A spin glass with local fields on the square lattice, repeating every 36 sites

The infinite square lattice consists of the integer points (x, y), with metric R² = x² + y². Spins σ = ±1 have H = −Σ J σσ′ − Σ η σ, with bonds on the pairs at R² = 1. The couplings have periods (6,0) and (0,6). Counting x from 0 along each row, the rows y = 0 to 5 of a cell are abcdef, ghijkl, mnopqr, stuvwx, yzABCD, FGKLMN. Two letters name a bond, which may cross into the next cell. Unless listed, J = 1 and η = 0.

Sample 1: J = −1 on st, sy, tz; η = −1 on l, o; η = 1 on C; η = −2 on a, b, e, s, y, F; η = 2 on h, u, A.
Sample 2: J = −1 on bc, fl, gh, gm, hi, ij, jk, kl, ms, pv, wx, FN; η = −1 on j, G, K; η = 1 on p, u; η = −2 on c, L; η = 2 on a, b, A.
Sample 3: J = −1 on aF, bG, ek, hn, tu, vw, vB, KL; η = −1 on a, g, k, D; η = 1 on l, F, G, L; η = −2 on n, x, z; η = 2 on b, m, q, t, K.
Sample 4: J = −1 on aF, fl, hi, ms, pv, vB, AB, CD, MN; η = 1 on f, g, p, v, D, N; η = −2 on a, d, e, C, M; η = 2 on j, t, F, L.

Bound each sample's ground-state energy per cell, E₀, over all configurations of the infinite lattice.

Per cell, E = −S + 2W, where S is the sum of the strengths |J| and |η|, and W is that sum over the broken (positive) terms. A loop with a negative product of J, or a path [a…b] with a negative product of J and its two end fields, must break one of these terms. If such loops and paths are weighted so that those through each term add to at most its strength, their total weight is at most W. Those tried here repeat no letter, paths have at most 6 terms, and loops must close in the infinite lattice.

Sample 1 has S = 93. Its shortest candidates have 3 terms ([bh], [ou], [sy]), and the best weights give W ≥ 3. Breaking bh, ou, sy in every cell would pay for these, but gives mnts no break. Allowing up to 4, 5, 6 terms (17, 44, 166 candidates) gives 7, 8, 10.
The certificate puts weight 1 on [bh], [ou], [sy], mnts, tuAz, [agh], [eMC], [bcKA], [edLBA], [sxwvu]. So E₀ ≥ −93 + 2·10 = −73.
Setting σ = −1 on the whole cell breaks st, sy, tz, h, u, A, C (a single letter is a field), so W = 10 and E₀ = −73. The shortest loops and paths proved 30% of W.

Sample 2 has S = 87. Its shortest candidates have 3 terms ([AK], [bG], [jp]), and the best weights give W ≥ 3. Breaking bG, jp, AK in every cell would pay for these, but gives abhg no break. Allowing up to 4, 5, 6 terms (33, 61, 162 candidates) gives 27/2, 27/2, 15.
The certificate puts weight 1 on [AK], abhg, bcKG, hion, wxDC, yDNF, [aFG]; 1/2 on [jp], cdji, dekj, glrm, jkqp, klrq, mnts, mrxs, pqwv, [cij], [pvu], [ABL], [uvBL], [afNML], [afedc], [ABCML]. So E₀ ≥ −87 + 2·15 = −57.
Setting σ = −1 only on c, d, g, j, l, K, L breaks ag, ci, de, hi, jp, lr, ms, pv, wx, AK, BL, FN, GK, LM, G, so W = 15 and E₀ = −57. The shortest loops and paths proved 20% of W.

Sample 3 has S = 96. Its shortest candidates have 3 terms ([KL], [ab], [bG], [gl], [gm], [kl], [kq], [mn], [nt], [tz], [zG]), and the best weights give W ≥ 8. Breaking ab, mn, nt, tz, KL, g, k, G in every cell would pay for these, but gives afNF no break. Allowing up to 4, 5, 6, 8 terms (45, 118, 312, 432 candidates) gives 17, 17, 35/2, 18.
The certificate puts weight 1 on [ab], [gl], [kq], [mn], [nt], [tz], [zG], afNF, cdLK, eflk, pqwv, uvBA, [bGK], [mrx], [xsyF], [DCML], bcijponh, ghioutsm. So E₀ ≥ −96 + 2·18 = −60.
Setting σ = +1 on the whole cell breaks aF, bG, ek, hn, tu, vw, vB, KL, a, g, k, n, x, z, D, so W = 18 and E₀ = −60. The shortest loops and paths proved 44% of W. A ground state can break terms with spare strength only at zero density, and here these are ag, de, dj, eM, jk, lr, qr, wx, wC, xD, yz, yD, zA, AK, BC, BL, DN, FG, MN, q, K.

Sample 4 has S = 96. Its shortest candidates have 3 terms ([LM], [af], [ag], [dL], [dj], [ef], [pv]), and the best weights give W ≥ 6. Breaking ag, dj, dL, pv, LM, f in every cell would pay for these, but gives abGF no break. Allowing up to 4, 5 terms (39, 83 candidates) gives 13, 14.
The certificate puts weight 1 on [ag], [af], [dj], [LM], abGF, efNM, hion, mrxs, opvu, wxDC, ABLK, [edL], [dcij], [ekqp]. So E₀ ≥ −96 + 2·14 = −68.
Setting σ = −1 only on a, d, e, f, B, C, L, M breaks ab, ag, cd, dj, ek, fN, hi, ms, pv, wC, KL, f, L, so W = 14 and E₀ = −68. The shortest loops and paths proved 43% of W.

All this took 0.5 s, with the cell's loops and paths already listed.